Contact wells on a network of wires

A network has the vertices A, B, C, D, E, wires of lengths AB = 2, AC = 2, CD = 1 and CE = 1, and two infinite leads at C, one infinite lead at D and two infinite leads at E. A continuous ψ on it has the energy ∫ψ′² − Σgᵢψ(i)², with g = (1, 1, 1/2, 3, 3) at the vertices. Enclose the lowest energy E₀.

Bounds are rounded outwards (lower ones down, upper ones up). Gaps and percentages come from the rounded numbers as printed.

At fixed values v on the wells, the least ∫(ψ′² + κ²ψ²) is κv·Mv. A stretch of length L adds coth κL to M's diagonal at both ends and −1/sinh κL between them, and a half-line adds 1. So E₀ ≥ −κ² exactly when κM − diag g ≥ 0, and as no off-diagonal entry is positive it is enough that κ(Mv)ᵢ ≥ gᵢvᵢ for one positive v. Rational e^κ makes M rational.

κ = ln 6 gives (coth, 1/sinh) = (37/35, 12/35) for L = 1 and (1297/1295, 72/1295) for L = 2. With v = (1, 1, 1, 1, 1),
  (70/37) ln 6 ≥ 1, as (Mv)₁ = 2594/1295 − 72/1295 − 72/1295 = 70/37
  (35/37) ln 6 ≥ 1, as (Mv)₂ = −72/1295 + 1297/1295 = 35/37
  (1133/259) ln 6 ≥ 1/2, as (Mv)₃ = −72/1295 + 1325/259 − 12/35 − 12/35 = 1133/259
  (12/7) ln 6 ≥ 3, as (Mv)₄ = −12/35 + 72/35 = 12/7
  (19/7) ln 6 ≥ 3, as (Mv)₅ = −12/35 + 107/35 = 19/7
so E₀ ≥ −ln²6 > −3.22.

κ = ln(9/2) gives (coth, 1/sinh) = (85/77, 36/77) for L = 1 and (6577/6545, 648/6545) for L = 2. With v = (1, 1, 1, 5, 1),
  (154/85) ln(9/2) ≥ 1, as (Mv)₁ = 13154/6545 − 648/6545 − 648/6545 = 154/85
  (77/85) ln(9/2) ≥ 1, as (Mv)₂ = −648/6545 + 6577/6545 = 77/85
  (15109/6545) ln(9/2) ≥ 1/2, as (Mv)₃ = −648/6545 + 34117/6545 − 180/77 − 36/77 = 15109/6545
  (774/77) ln(9/2) ≥ 15, as (Mv)₄ = −36/77 + 810/77 = 774/77
  (29/11) ln(9/2) ≥ 3, as (Mv)₅ = −36/77 + 239/77 = 29/11
so E₀ ≥ −ln²(9/2) > −2.27.

κ = ln 4 gives (coth, 1/sinh) = (17/15, 8/15) for L = 1 and (257/255, 32/255) for L = 2. Then v = (0, 0, 0, 1, 0) has Mv = (0, 0, −8/15, 32/15, 0), and κv·Mv = (32/15) ln 4 < 3 = Σgv². So E₀ ≤ −ln²4 < −1.92.

So −2.27 ≤ E₀ ≤ −1.92, a gap of 17% of |E₀|. Numerically (uncertified) E₀ ≈ −2.115. On the same scale the lower bounds −3.22 and −2.27 miss it by 52% and 7.3%, and the upper by 9.2%.